Lower bounds from smaller clusters, for charges (−1, +2, −1, −1) of masses (5, 2, 1, 1)

Four point charges move in continuous three-dimensional space, with H = Σ pᵢ²/2mᵢ + Σᵢ<ⱼ qᵢqⱼ/rᵢⱼ and ħ = 1. Particles 1 to 4 have charges −1, +2, −1, −1 and masses 5, 2, 1, 1. E is the bottom of the spectrum, at zero total momentum, with identical particles symmetric in space. Labels such as 12 name groups of particles. Bound E by splitting H.

Bounds are rounded outwards (lower ones down, upper ones up). Gaps, and percentages of them, come from the printed numbers.

If H is split into pieces, E is at least the sum of their ground energies. An attraction −g/r with kinetic energy νk²/2, where the momentum k is conjugate to the separation, has the ground energy −g²/(2ν). An isolated pair has ν = 1/mᵢ + 1/mⱼ:
attracting pairs | g | ν | energy alone
12 | 2 | 0.7 | −20/7
23, 24 | 2 | 1.5 | −4/3

Drop the repulsions (13, 14, 34) and divide each particle's kinetic energy equally among its attractions. Rounded down, the pairs get ν₁₂ = 11/30; ν₂₃ = ν₂₄ = 7/6, so E ≥ −½[4/(11/30) + 2 × 4/(7/6)] ≥ −8.884. Better, particle 2 gives all to 12. Then ν₁₂ = 0.7; ν₂₃ = ν₂₄ = 1, and E ≥ −½[4/0.7 + 2 × 4/1] ≥ −6.858.

At zero total momentum p₁ can be eliminated, and any combination Σcₙpₙ with cⱼ − cᵢ = 1 (and c₁ = 0) is conjugate to the separation of i and j. A semidefinite program picks
k₁₂ = p₂ + 0.52p₃ + 0.52p₄, ν₁₂ = 0.658
k₂₃ = −0.12p₂ + 0.88p₃ + 0.01p₄, ν₂₃ = 1.316
k₂₄ = −0.12p₂ + 0.01p₃ + 0.88p₄, ν₂₄ = 1.316
To three decimals, Σνk² is 0.696p₂² + 1.197p₃² + 1.197p₄² + 0.403p₂·p₃ + 0.403p₂·p₄ + 0.402p₃·p₄, and twice the kinetic energy is 0.7p₂² + 1.2p₃² + 1.2p₄² + 0.4p₂·p₃ + 0.4p₂·p₄ + 0.4p₃·p₄. Unrounded, the latter minus the former is positive semidefinite. So E ≥ −½[4/0.658 + 2 × 4/1.316] ≥ −6.080.

A triple can also keep part of a repulsion. Each takes a positive part of the kinetic form, which fixes its three ν (rounded here, with their shares of the isolated values; the rest of each is spent in triples that lack that pair). Its energy is at least inf (hφ)/φ for its Hamiltonian h and any φ > 0 (Barta). Here log φ is a polynomial of 255 terms in compactified distances, and Bernstein expansions verify the infimum. With optimized shares:
123 (and likewise 124): potential −1/r₁₂ − 1.08/r₂₃ + 1/r₁₃, with ν₁₂ = 0.3491 (50%), ν₂₃ = 0.5545 (37%), ν₁₃ = 0.2466 (21%). Its pair 12 alone would have −1.432, and the triple is above −1.4691.
234: potential −0.92/r₂₃ − 0.92/r₂₄ + 1/r₃₄, with ν₂₃ = 0.8893 (59%), ν₂₄ = 0.8893 (59%), ν₃₄ = 1.2943 (65%). Its pair 23 alone would have −0.4759, and the triple is above −0.4807.
So E ≥ −2 × 1.4691 − 0.4807 ≥ −3.419.

From above, 200 correlated Gaussians give E ≤ −3.336, in ball arithmetic. Relative to that energy:
pieces | E ≥ | gap | seconds
pairs, equal shares | −8.884 | 166% | –
pairs, tuned shares | −6.858 | 106% | –
pairs, mixed momenta | −6.080 | 82% | 0.02
triples | −3.419 | 2.5% | 35
Thus −3.419 ≤ E ≤ −3.336, from the row for triples. Triples close 97% of the gap that pairs leave.

The rest is uncertified. The triples' own trial energies add up to −3.397, so up to about 27% of their gap comes from bounding them, and the rest from the splitting. With the repulsions dropped, the best triples would give about −5.99. In the Gaussian state the repulsion is 1.14 (13, 14) and 0.280 (34), or 52% of the pairs' gap of 2.744. Each triple's mean in that state exceeds its bound. The last column is the loss, relative to |E|, of the best splitting without that triple and its copies.
triple | mean | excess, over all copies | loss without it
123 (×2) | −1.4391 | 0.0600 | 53%
234 | −0.4584 | 0.0223 | 12%

The relaxations' optimal ⟨1/r⟩, beside the Gaussian state's:
pairs | coupling | pairs' optimum | triples' optimum | Gaussians
12 | −2 | 3.04 | 2.8 | 2.81
13, 14 | +1 | dropped | 0.55 | 0.568
23, 24 | −2 | 1.52 | 0.65 | 0.617
34 | +1 | dropped | 0.24 | 0.280